A strict-correlation bound on the ground state of five electrons hopping on 9 sites in a row

A finite lattice model has five spin-½ electrons, at most two per site. The sites are at A 0, B 1, C 2, D 3, E 4, F 5, G 6, H 7, J 8. The Coulomb pair energy 100/r is rounded to w = 100, 50, 33, 25, 20, 17, 14, 13 at distances r = 1, 2, 3, 4, 5, 6, 7, 8. A pair on one site has w = 300. A trap 20r² around E gives the rounded site energies v = A 320, B 180, C 80, D 20, E 0, F 20, G 80, H 180, J 320. With n_i counting the particles on site i, the Hamiltonian is Ĥ = T + Σ v_i n_i + W, where W is the total repulsion and T hops with amplitude −t = −10 along the bonds AB, BC, CD, DE, EF, FG, GH, HJ. E₀ is its lowest eigenvalue.

Bounds are rounded outwards (lower ones down, upper ones up). Gaps come from the printed numbers.

The pair energies are
    A   B   C   D   E   F   G   H   J
A 300 100  50  33  25  20  17  14  13
B     300 100  50  33  25  20  17  14
C         300 100  50  33  25  20  17
D             300 100  50  33  25  20
E                 300 100  50  33  25
F                     300 100  50  33
G                         300 100  50
H                             300 100
J                                 300

Upper bounds. Without hopping, the best configuration (list of occupied sites) is CDEFG, with repulsion 100 + 50 + 33 + 25 + 100 + 50 + 33 + 100 + 50 + 100 = 641 and site energy 200, so E₀ ≤ 841. A trial vector from diagonalizing 3024 states of least |S_z| gives E₀ ≤ 826.51, with ⟨n⟩ = A 0.001, B 0.16, C 0.85, D 0.99, E 1.00, F 0.99, G 0.85, H 0.16, J 0.001. Gaps are relative to the 14.49 that hopping gains.

Lower bounds. For any potential u, Ĥ = (T + Σ (v_i + u_i) n_i) + (W − Σ u_i n_i). The first part describes free fermions, and is at least the sum of its lowest filled levels, which are rounded down here. The second is classical, and is at least its minimum over the 882 configurations.
1. Take u = 0. The filled levels sum to −2·7.57 + 2·18.36 + 25.86 = 47.44. The classical minimum is 322, at ACEGJ. So E₀ ≥ 369.44 (gap 3154%).
2. Take u = −v, which leaves bare hopping. The filled levels sum to −2·19.03 − 2·16.19 − 11.76 = −82.20. The classical minimum is 641 + 200 = 841, at CDEFG. So E₀ ≥ 758.80 (gap 467%).
3. Take the mean field of the trial occupations, Σ_{j≠i} w_ij ⟨n_j⟩ + 150⟨n_i⟩, rounded and shifted: u = (0, 83, 197, 270, 291, 270, 197, 83, 0). The filled levels sum to 2·255.79 + 2·255.92 + 272.13 = 1295.55. The classical minimum is 641 − 1225 = −584, at CDEFG. So E₀ ≥ 711.55 (gap 793%).
4. Maximize over u, which is Kohn–Sham theory with the strictly correlated functional, and round: u = (0, 35, 115, 171, 191, 171, 115, 35, 0). The filled levels sum to 2·173.91 + 2·181.46 + 190.81 = 901.55. The classical minimum is 470 − 592 = −122, at ACEFG (tied with BDEFG, CDEFG, CDEFH and CDEGJ). So E₀ ≥ 779.55 (gap 324%).

Before u is rounded, mixtures of the free ground states and of the classical minima share one density, A 0.0006, B 0.10, C 0.90, D 1.00, E 1.00, F 1.00, G 0.90, H 0.10, J 0.0006 (uncertified). The determinant of the filled levels is itself a trial state, with energy at most 1013.2, which is worse than not hopping at all. The gap of 46.96 has two sources: the trial vector lies 41.16 above step 4's sum of levels and 5.80 above its classical minimum. Eight of the vector's likeliest configurations are
configuration | repulsion W | Σu | W − Σu above its minimum | probability
CDEFG | 641 | 763 | 0 | 0.684
BDEFG | 561 | 683 | 0 | 0.127
CDEFH | 561 | 683 | 0 | 0.127
BDEFH | 483 | 603 | 2 | 0.022
BCEFG | 536 | 627 | 31 | 0.0054
CDEGH | 536 | 627 | 31 | 0.0054
CDEGG | 766 | 707 | 181 | 0.0036
CCEFG | 766 | 707 | 181 | 0.0036

Changing the hopping, with u optimized anew and each gap relative to that hopping's gain:
t | E₀ ≥, with u = 0 | E₀ ≥, best u | E₀ ≤ | gap
2 | 381.4 | 829.70 | 840.37 | 1694%
5 | 378.4 | 811.63 | 837.15 | 663%
10 | 369.4 | 779.55 | 826.51 | 324%
20 | 340.8 | 711.93 | 790.65 | 156%
50 | 197.4 | 498.10 | 617.46 | 53%
200 | −877.1 | −688.84 | −532.94 | 11%